Hydrogen in a hard sphere with a cubic field

In atomic units and without spin, H = ½p² − 1/r − 40(x⁴ + y⁴ + z⁴ − 3x²y² − 3y²z² − 3z²x²) in the continuum ball r < 1, with ψ = 0 at its wall. Enclose E, the lowest level with L_z ≡ 2 mod 4, odd parity in y and even parity in z. Levels are counted within that sector.

Bounds are rounded outwards (lower ones and floors down, upper ones up). Gaps come from the printed numbers.

Split off U = −40(x⁴ + y⁴ + z⁴ − 3x²y² − 3y²z² − 3z²x²), which is at least −40 in the ball. The rest separates, and local energies bound its first levels:
level | orbital (m) | at least | with U = −40
1 | 3d (2) | 14.96 | −25.04
2 | 5g (2) | 32.03 | −7.97
3 | 4d (2) | 39.31 | −0.69
4 | 7i (2) | 53.91 | 13.91
5 | 7i (6) | 53.91 | 13.91
6 | 6g (2) | 66.75 | 26.75
7 | 5d (2) | 73.60 | 33.60
8 | 9l (2) | 80.50 | 40.50

Try f = r²(1 − r)Y(2, 2), where Y(ℓ, m) are normalized spherical harmonics with Condon–Shortley signs, taken real and going as sin mφ.
  (x⁴ + y⁴ + z⁴ − 3x²y² − 3y²z² − 3z²x²)Y(2, 2) = r⁴[−(4/21)Y(2, 2) − (20√3/231)Y(4, 2) + (5√10010/2002)Y(6, 6) + (5√182/462)Y(6, 2)], and ⟨r⁴⟩ = 42/143.
With ⟨½p²⟩ = 18 and ⟨1/r⟩ = 3/2, E ≤ 18 − 1.5 + 320/143 ≤ 18.74, and the variance is 181.6. Temple's bound E ≥ ⟨H⟩ − variance/(ρ − ⟨H⟩) needs a floor ρ under level 2 but above ⟨H⟩, and −7.97 is too low.

To raise it, replace U by sU − 40(1 − s), so that every level rises with s. A floor ρ for one level then stays valid at larger s. There, each negative root of (H − ρ)v = μ(H − ρ)²v in a basis gives a floor ρ + 1/μ for one of the levels below (Lehmann). With 100 polynomials, and each s chosen beforehand from their Ritz values:
s | floor used | new floors, from level 1 | seconds, given the matrices
0.15 | 40.50 for level 8 | −18.80, −1.56, 5.54, 19.51, 20.13, 33.08, 39.83 | 0.004
0.3 | 39.83 for level 7 | −12.58, 4.82, 11.74, 25.10, 26.34, 39.37 | 0.004
0.6 | 39.37 for level 6 | −0.20, 17.49, 24.07, 36.28, 38.69 | 0.004
0.65 | 38.69 for level 5 | 1.86, 19.59, 26.11, 38.14 | 0.004
0.9 | 38.14 for level 4 | 12.10, 30.02, 36.28 | 0.003
1 | 36.28 for level 3 | 16.18, 34.16 | 0.004
With ρ = 34.16 as the floor for level 2, the single function f gives E ≥ 18.738 − 181.6/15.42 ≥ 6. Two orthogonal functions, each normalized, do better:
function | row of H | row of H² | coefficient
r²(1 − r)Y(2, 2) | 18.7378, 8.2638 | 532.679, 972.100 | 20
r²(1 − r)(r − 7/10)Y(2, 2) | 8.2638, 48.5340 | 972.100, 4181.734 | −5
That mixture has ⟨H⟩ ≈ 7055.71/425 ≈ 16.6017, ⟨H²⟩ ≈ 123194.95/425 ≈ 289.870 and variance 14.3, so 15.78 ≤ E ≤ 16.61.

Lehmann's lower bound is Temple's for the best mixture. Here it and Ritz's upper bound use polynomials in r, x, y and z that vanish at the wall, and Δ ≈ 18.0 is the distance to level 2.
degree | functions | Lehmann from 34.16 | Ritz | gap/Δ | seconds, given the matrices
3 | 1 | 6 | 19 | 0.72 | 0.003
4 | 2 | 15.79 | 16.60 | 0.045 | 0.005
5 | 4 | 15.84 | 16.50 | 0.037 | 0.007
6 | 6 | 15.96 | 16.47 | 0.028 | 0.005
7 | 10 | 16.03 | 16.27 | 0.013 | 0.003
9 | 20 | 16.177 | 16.191 | 7.8e-4 | 0.003
11 | 35 | 16.1831 | 16.1877 | 2.6e-4 | 0.004
13 | 56 | 16.18683 | 16.18697 | 7.8e-6 | 0.005
16 | 100 | 16.1869460 | 16.1869498 | 2.1e-7 | 0.007
The first floor, −7.97, is below E itself.

The best function has ⟨x⁴ + y⁴ + z⁴ − 3x²y² − 3y²z² − 3z²x²⟩ ≈ −0.0190 (f has −0.0559), and its largest weights are 0.9851 on Y(2, 2), 0.0070 on Y(4, 2), 0.0063 on Y(6, 6), 0.0014 on Y(6, 2) and 6.2e-5 on Y(8, 6) (uncertified).

Scaling the applied field:
factor | steps in s | level 2's floor before | after | lower | upper
0.1 | 1 | 28.03 | 32.30 | 15.1296 | 15.1298
0.3 | 1 | 20.03 | 32.82 | 15.4274 | 15.4275
0.7 | 3 | 4.03 | 33.69 | 15.9162 | 15.9163
1 | 6 | −7.97 | 34.16 | 16.1869 | 16.1870
1.3 | 7 | −19.97 | 34.44 | 16.3694 | 16.3695